The saturation field of the Hubbard model on the chain

Spin-½ electrons move on an infinite one-dimensional lattice. The bonds are j–(j+1). Each site has two bonds.

  H = −Σ_bonds t T_ij + Σ_sites (U/2) q_i²,

with T_ij = Σ_σ (c†_iσ c_jσ + h.c.) and q_i = n_i − 1. Here t = 1 and U = 8. There is n = 1 electron per site. A field adds −ω times the total Sᶻ. What is the least ω = ω_c at which the state with all spins up is a ground state?

Bounds are rounded outwards (lower ones down, upper ones up), and Lanczos's values of Δ up; a tiny safety margin can shift even round values. Percentages come from the printed bounds.

A lower bound on ω_c. The polarized state cannot hop, and is an eigenstate of H with energy 0 per site. If one flipped spin changes H by Δ, a dilute gas of them wins for ω < −Δ. Apply S⁻_i, summed over the cells R with phase exp(ikR) at k = π. Lanczos's recursion from this state has the diagonal elements 0, 8, 8, 8, 8 and squared couplings 8, 4, 4, 4. Two vectors give Δ = 4 − √(16 + 8) ≤ −0.8989, and further ones −0.9417, −0.9441 and −0.9442.
A larger basis has every configuration, up to translation, that H reaches in a few steps from a flip within one site. With 25 of them, the lowest Δ is about 0.000 at k = 0, −0.067 at π/6, −0.246 at π/3, −0.485 at π/2, −0.718 at 2π/3, −0.884 at 5π/6 and −0.944 at π. At k = π the proved bounds are:
steps | configurations | ω_c is at least
1 | 3 | 0.8989
2 | 5 | 0.9417
3 | 7 | 0.9441
4 | 9 | 0.9442
Going on to 25 configurations adds nothing at this precision.
The flip can also fall apart. A hole at k = π changes H by at most 2.0000, and a distant down electron at k = 0 by at most 2.0000, which together prove nothing.

An upper bound. Spread the terms of one cell of H − ωSᶻ over equivalent places in a cluster operator h. The whole is then a positive sum of symmetric copies of h, so if all spins up is lowest in each, it is an exact ground state. The table has the least ω for which this was proved, with each type of term's total shared equally and with the shares optimized.
row | sites | bonds | equal weights | optimized | excess over 0.9442 | seconds
(a) | 0 1 | 1 | 1.657 | 1.657 | 75% | <0.1
(b) | 0 1 2 | 2 | 1.497 | 1.124 | 19% | <0.1
(c) | 0 1 2 3 | 3 | 1.380 | 0.988 | 4.6% | <0.1
(d) | 0 1 2 3 4 | 4 | 1.299 | 0.957 | 1.4% | 0.2
(e) | 0 1 2 3 4 5 | 5 | 1.243 | 0.949 | 0.51% | 0.5
(f) | 0 1 2 3 4 5 6 | 6 | 1.201 | 0.947 | 0.30% | 2

Row (a), with sites numbered from 1 as listed, has bonds 12. At ω = 1.66, take
  h = −T_12 + 4(q_1² + q_2²)/2 − 1.66(Sᶻ_1 + Sᶻ_2)/2.
All spins up has −0.83. With Sᶻ lower by ½, 1, 3/2, … the lowest levels exceed that by about 1.42, 0.002, 2.25, 1.66. So ω_c ≤ 1.66. The table's 1.657 has a separate certificate, not shown, with less rounded coefficients.

Row (b) has bonds 12 23. At ω = 1.13, take
  h = −(T_12 + T_23)/2 + 0.719(q_1² + q_3²)/2 + 3.281 q_2² − 0.566(Sᶻ_1 + Sᶻ_3)/2 − 0.564 Sᶻ_2.
All spins up has −0.565. The levels exceed that by about 0.35, 0.002, 0.38, 0.23, 1.18, 1.13. So ω_c ≤ 1.13. The table's 1.124 has a separate certificate.

Row (c) has bonds 12 23 34. At ω = 0.99, take
  h = −0.5(T_12 + T_34)/2 − 0.5 T_23 + 0.099(q_1² + q_4²)/2 + 3.901(q_2² + q_3²)/2 − 0.248(Sᶻ_1 + Sᶻ_4)/2 − 0.742(Sᶻ_2 + Sᶻ_3)/2.
All spins up has −0.495. The levels exceed that by about 0.07, 0.0005, 0.08, 0.06, 0.27, 0.31, 0.93, 0.99. So ω_c ≤ 0.99. The table's 0.988 has a separate certificate.

Row (d) has bonds 12 23 34 45. At ω = 0.96, take
  h = −0.279(T_12 + T_45)/2 − 0.721(T_23 + T_34)/2 − 0.003(q_1² + q_5²)/2 + 2.224(q_2² + q_4²)/2 + 1.779 q_3² − 0.136(Sᶻ_1 + Sᶻ_5)/2 − 0.48(Sᶻ_2 + Sᶻ_4)/2 − 0.344 Sᶻ_3.
All spins up has −0.48. The levels exceed that by about 0.01, 0.0008, 0.02, 0.03, 0.09, 0.12, 0.33, 0.38, 0.90, 0.96. So ω_c ≤ 0.96. The table's 0.957 has a separate certificate.

Row (f) is best, and equal weights reach only 1.201. Result: 0.9442 ≤ ω_c ≤ 0.947. So no larger complex can lie more than 0.0028 per flip below the best of the trial states. The upper bound comes from row (f), by a separate certificate that is not shown.